Coupled CH₃ and CD₃ tops in N,N-dimethylhydroxylamine

In N,N-dimethylhydroxylamine (SMILES CN(C)O), with the dihedral (lone pair)–N–O–H near 0°, top 1 is a CH₃ on N and top 2 a CD₃ on N. Let φᵢ be top i's angle from the potential's minimum, right-handed about the bond that points out to it. With pᵢ = −i∂/∂φᵢ, yᵢ = 1 − cos 3φᵢ and sᵢ = sin 3φᵢ, the model on the torus is, in cm⁻¹,

H = 5.49p₁² + 2.92p₂² − 0.3p₁p₂ + 768y₁ + 768y₂ + 41y₁y₂ − 80s₁s₂.

The potential was fitted to MP2/def2-TZVP energies of relaxed structures (rms error 20 cm⁻¹), and the kinetic terms come from the moments of inertia; the rounded numbers define H. Each pᵢ is conserved modulo 3. Let E(σ₁,σ₂) be the lowest level with pᵢ ≡ σᵢ, and bound E(0,0), E(1,0), E(0,1), E(1,1) and E(1,−1) well enough to order them. All claims are about this model, not about experiment.

Bounds, including derived ones and the separated tops' levels, are rounded outwards (lower ones down, upper ones up), unless marked ≈. The percentage comes from the printed numbers.

First separate the tops, using −0.3p₁p₂ ≥ −0.15(p₁² + p₂²), 41y₁y₂ ≥ 0 and −80s₁s₂ ≥ −40(s₁² + s₂²). Then H ≥ h₁ + h₂, with h₁ = 5.34p₁² + 768y₁ − 40s₁² and h₂ = 2.77p₂² + 768y₂ − 40s₂². Plane waves with a bounded tail give their two lowest levels from below: h₁ has 126.483 and 374.878 for σ = 0, and 126.483 and 374.878 for σ = ±1; h₂ has 91.539 and 272.348 for σ = 0, and 91.539 and 272.348 for σ = ±1. The sum of the two tops' lowest levels bounds a sector's lowest level. The smaller sum with one top excited, β, bounds its next level.

In every sector the separable bound is 218.022, and β = 398.831.

Against the upper bound E(0,0) ≤ 233.511819 found below, this is 15.5 too low (6.6% of E(0,0), in 400 ms), whereas the product state closest to the last Ritz vector below gives E(0,0) ≤ 233.608, 0.096 higher. Switching on one coupling at a time (uncertified), −0.3p₁p₂ moves the level by −0.039 and leaves a slack of 4.3; 41y₁y₂ moves the level by 0.24 and leaves a slack of 0.24; −80s₁s₂ moves the level by −0.26 and leaves a slack of 11.

In waves with pᵢ = σᵢ + 3kᵢ, the diagonal is the kinetic energy plus 1577, and the elements for a step in (p₁, p₂) are −404.5 for ±(3, 0), −404.5 for ±(0, 3), 30.25 for ±(3, 3) and −9.75 for ±(3, −3). Keep |kᵢ| ≤ M. The Ritz vector's mean and variance, evaluated exactly, go into Temple's inequality with β. In the table it first beats the separable bound at M = 4, where it is 234.507 − 1164.4/(398.831 − 234.507) ≈ 227.42 for E(0,0). Differences between sectors are taken before the levels' bounds are rounded.

M | E(0,0) | E(1,0) − E(0,0) | E(0,1) − E(0,0) | E(1,1) − E(1,−1) | time
1 | no bound | no bound | no bound | no bound | 10 ms
2 | [−44, 288] | [−343, 333] | [−338, 333] | [−354, 355] | 20 ms
3 | [191, 243] | [−54, 52] | [−53, 52] | [−57, 57] | 30 ms
4 | [227.4, 234.6] | [−8, 8] | [−8, 8] | [−9, 9] | 60 ms
5 | [232.91, 233.59] | [−0.8, 0.7] | [−0.9, 0.7] | [−1.0, 1.0] | 80 ms
6 | [233.473, 233.516] | [−0.044, 0.042] | [−0.06, 0.05] | [−0.07, 0.07] | 100 ms
7 | [233.5102, 233.5120] | [−0.0018, 0.0018] | [−0.0028, 0.0019] | [−0.0029, 0.0029] | 200 ms
8 | [233.511772, 233.511822] | [−4.9×10⁻⁵, 5.0×10⁻⁵] | [−9×10⁻⁵, 6×10⁻⁵] | [−10×10⁻⁵, 10×10⁻⁵] | 200 ms
9 | [233.511817, 233.511819] | [−0.4×10⁻⁶, 1.6×10⁻⁶] | [−2.0×10⁻⁶, 1.1×10⁻⁶] | [−2.0×10⁻⁶, 2.0×10⁻⁶] | 300 ms
10 | [233.511818, 233.511819] | [5.90×10⁻⁷, 6.18×10⁻⁷] | [−3.0×10⁻⁸, 1.5×10⁻⁸] | [−3.1×10⁻⁸, 3.1×10⁻⁸] | 300 ms
11 | [233.511818, 233.511819] | [6.0365×10⁻⁷, 6.0393×10⁻⁷] | [−2.1×10⁻¹⁰, 2.8×10⁻¹⁰] | [−3.5×10⁻¹⁰, 3.5×10⁻¹⁰] | 500 ms
12 | [233.511818, 233.511819] | [6.0378×10⁻⁷, 6.0380×10⁻⁷] | [1.269×10⁻¹⁰, 1.308×10⁻¹⁰] | [−2.9×10⁻¹², 2.9×10⁻¹²] | 500 ms
13 | [233.511818, 233.511819] | [6.0379×10⁻⁷, 6.0380×10⁻⁷] | [1.2965×10⁻¹⁰, 1.2968×10⁻¹⁰] | [−1.8×10⁻¹⁴, 1.8×10⁻¹⁴] | 800 ms

The sign of E(1,0) − E(0,0) is fixed at M = 10, the sign of E(0,1) − E(0,0) is fixed at M = 12 and the sign of E(1,1) − E(1,−1) stays open. The splitting E(1,0) − E(0,0) is 18.101 to 18.102 kHz. For independent tops the splittings would add; here the mean of E(1,±1) departs from that by an amount in [−2.4×10⁻¹⁴, 2.4×10⁻¹⁴].

Gaps and ratios use the printed bounds unless stated. Intermediate decimals and uncertified values are each rounded from full precision. The conclusions use the row M = 13.